Ground-state bootstrap of a double well coupled to three harmonic modes

On the whole of ℝ⁴, with ħ = 1, H = ½(p_x² + p_y² + p_z² + p_w²) + V and
  V = 0.25(x² − 1)² + 0.5(y − x)² + 2(z − x²)² + 0.5(w − x)².
Bound the ground energy E₀ on both sides.

Bounds, including derived ones, are rounded outwards (lower ones down, upper ones up). Widths, growth factors and percentages come from the printed numbers, and keep two significant digits.

Expanded, V = 2.25x⁴ − 4x²z + 0.5x² − xy − xw + 0.5y² + 2z² + 0.5w² + 0.25. The ground state is invariant under (x, y, w) → (−x, −y, −w) and (y, w) → (w, y). The partial derivatives of V are
  V_x = 9x³ − 8xz + x − y − w
  V_y = −x + y
  V_z = −4x² + 4z
  V_w = −x + w
Stationarity, ⟨[H, O]⟩ = 0, gives
  O = xp_x: ⟨p_x²⟩ = 9⟨x⁴⟩ − 8⟨x²z⟩ + ⟨x²⟩ − ⟨xy⟩ − ⟨xw⟩
  O = yp_y: ⟨p_y²⟩ = −⟨xy⟩ + ⟨y²⟩
  O = zp_z: ⟨p_z²⟩ = −4⟨x²z⟩ + 4⟨z²⟩
  O = p_z: −4⟨x²⟩ + 4⟨z⟩ = 0
  O = xp_y − yp_x: −9⟨x³y⟩ + 8⟨xyz⟩ − ⟨x²⟩ + ⟨y²⟩ + ⟨yw⟩ = 0
  O = xp_w − wp_x: −9⟨x³w⟩ + 8⟨xzw⟩ − ⟨x²⟩ + ⟨yw⟩ + ⟨w²⟩ = 0
So E₀ = ⟨ε⟩, with ε = 6.75x⁴ − 10x²z + x² − 2xy − 2xw + y² + 4z² + w² + 0.25.

Every state has ⟨O†O⟩ ≥ 0, and the ground state also has ⟨O†[H, O]⟩ ≥ 0, as O cannot lower its energy. For O = ∂_x + W, with a polynomial W, these are ⟨P⟩ ≥ 0 and ⟨N⟩ ≥ 0, where
  P = xV_x + W² − W_x, N = ½V_xx − 2WV_x + 0.5|∇W|², and likewise in the other variables.

From below:
  O = ∂_x + 1.2x − 0.5y − 0.5w: P₁ = 9x⁴ − 8x²z + 2.44x² − 2.2xy − 2.2xw + 0.25y² + 0.5yw + 0.25w² − 1.2
  O = ∂_y − 0.5x + 0.8y − 0.2w: P₂ = 0.25x² − 1.8xy + 0.2xw + 1.64y² − 0.32yw + 0.04w² − 0.8
  O = ∂_z + 2z − 2x²: P₃ = 4x⁴ − 12x²z + 8z² − 2
  O = ∂_w − 0.5x − 0.2y + 0.8w: P₄ = 0.25x² + 0.2xy − 1.8xw + 0.04y² − 0.32yw + 1.64w² − 0.8
  ε − 0.5P₁ − 0.5P₂ − 0.5P₃ − 0.5P₄ = 0.25x⁴ − 0.47x² − 0.1xy − 0.1xw + 0.035y² + 0.07yw + 0.035w² + 2.65
This equals 2.33 + Σ vᵀGv, where the positive pivots of G's Gaussian elimination show that it is a sum of squares:
  v = (x², 1), G = [0.25, −0.272; −0.272, 0.32], pivots ≈ 0.25, 0.024
  v = (y + w, x), G = [0.035, −0.05; −0.05, 0.074], pivots ≈ 0.035, 0.0026
Hence E₀ ≥ 2.33.

Give weight 1 to x and weight 2 to y, z, w and each momentum. Both conditions, for all O up to a total weight, and stationarity, for products of two such O, form a semidefinite program in the moments. Its least and greatest ⟨H⟩ bound E₀, and its duals are checked exactly. The width between the bounds is relative to the zero-point energy, E₀ − min V ≈ 2.96.

constraints | free moments | lower | upper | width | seconds
⟨V⟩ with position moments only | 8 | 0 | none | — | 0.02
weight 2, without ⟨O†[H, O]⟩ ≥ 0 | 7 | 2.41 | none | — | 0.03
weight 2 (10 operators) | 7 | 2.41 | 4.23 | 0.61 | 0.06
weight 3 (18 operators) | 18 | 2.9518 | 3.07 | 0.040 | 0.1
weight 4 (54 operators) | 46 | 2.95995 | 2.96038 | 1.5×10⁻⁴ | 0.8
weight 5 (90 operators) | 111 | 2.9601111 | 2.9601249 | 4.7×10⁻⁶ | 4
weight 6 (210 operators) | 213 | 2.96011621 | 2.96011625 | 1.4×10⁻⁸ | 62

Trial states give E₀ ≤ 3.14 (Hartree product) and E₀ ≤ 2.96011652 (20 oscillator states a variable). The bootstrap's upper bound passes the first at weight 3.

With constraints left out at weight 4, each bound's distance from the opposite end of the best interval, [2.96011621, 2.96011625], grows by the factor in brackets:

restriction | lower | upper
no O above weight 2 mixes variables | 2.906 (×330) | 3.22 (×990)
⟨O†[H, O]⟩ ≥ 0 only to weight 3, stationarity kept | 2.9541 (×36) | 3.058 (×370)
⟨O†O⟩ only to weight 3 | 2.9584 (×10) | 2.9621 (×7.5)
no O of weight 4 acts on x | 2.9560 (×25) | 2.984 (×91)
no O of weight 4 acts on y or w | 2.95947 (×3.9) | 2.9631 (×11)

The same constraints bound other means. The further columns are uncertified.

mean of | certified at weight 4 | a loose optimum at weight 2, without ⟨O†[H, O]⟩ ≥ 0 | Hartree product state
z | [0.32361, 0.32449] | 1.10 | 0.23
x² | [0.32361, 0.32449] | 1.10 | 0.23
y² | [0.60976, 0.61042] | 1.26 | 0.50
z² | [0.40397, 0.40436] | 1.45 | 0.30
xy | [0.14591, 0.14664] | 0.84 | 0 within 10⁻⁴
z²w² | [0.27696, 0.27783] | not fixed | 0.15
yw | [0.10976, 0.11042] | 0.76 | 0 within 10⁻⁴
x⁴ | [0.27541, 0.27581] | 1.20 | 0.15
p_x² | [1.13087, 1.13153] | 0.62 | 1.10

O = 0.61x + y + w + 0.36xz − 0.09x³ has zero mean, ⟨O[H, O]⟩ ≤ 1.2444 and ⟨O²⟩ ≥ 2.0622, so E₁ − E₀ ≤ 0.604 (diagonalization gives 0.597). The variance of y is at least 0.609, so the dipole sum rule makes its polarizability at least 4 × 0.609² ≥ 1.483. A Gaussian with variances 0.22, 0.5, 0.25 and 0.5, centred at (0, 0, 0.22, 0), gives E₀ ≤ 3.159, above the best upper bound by 6.7% of the zero-point energy.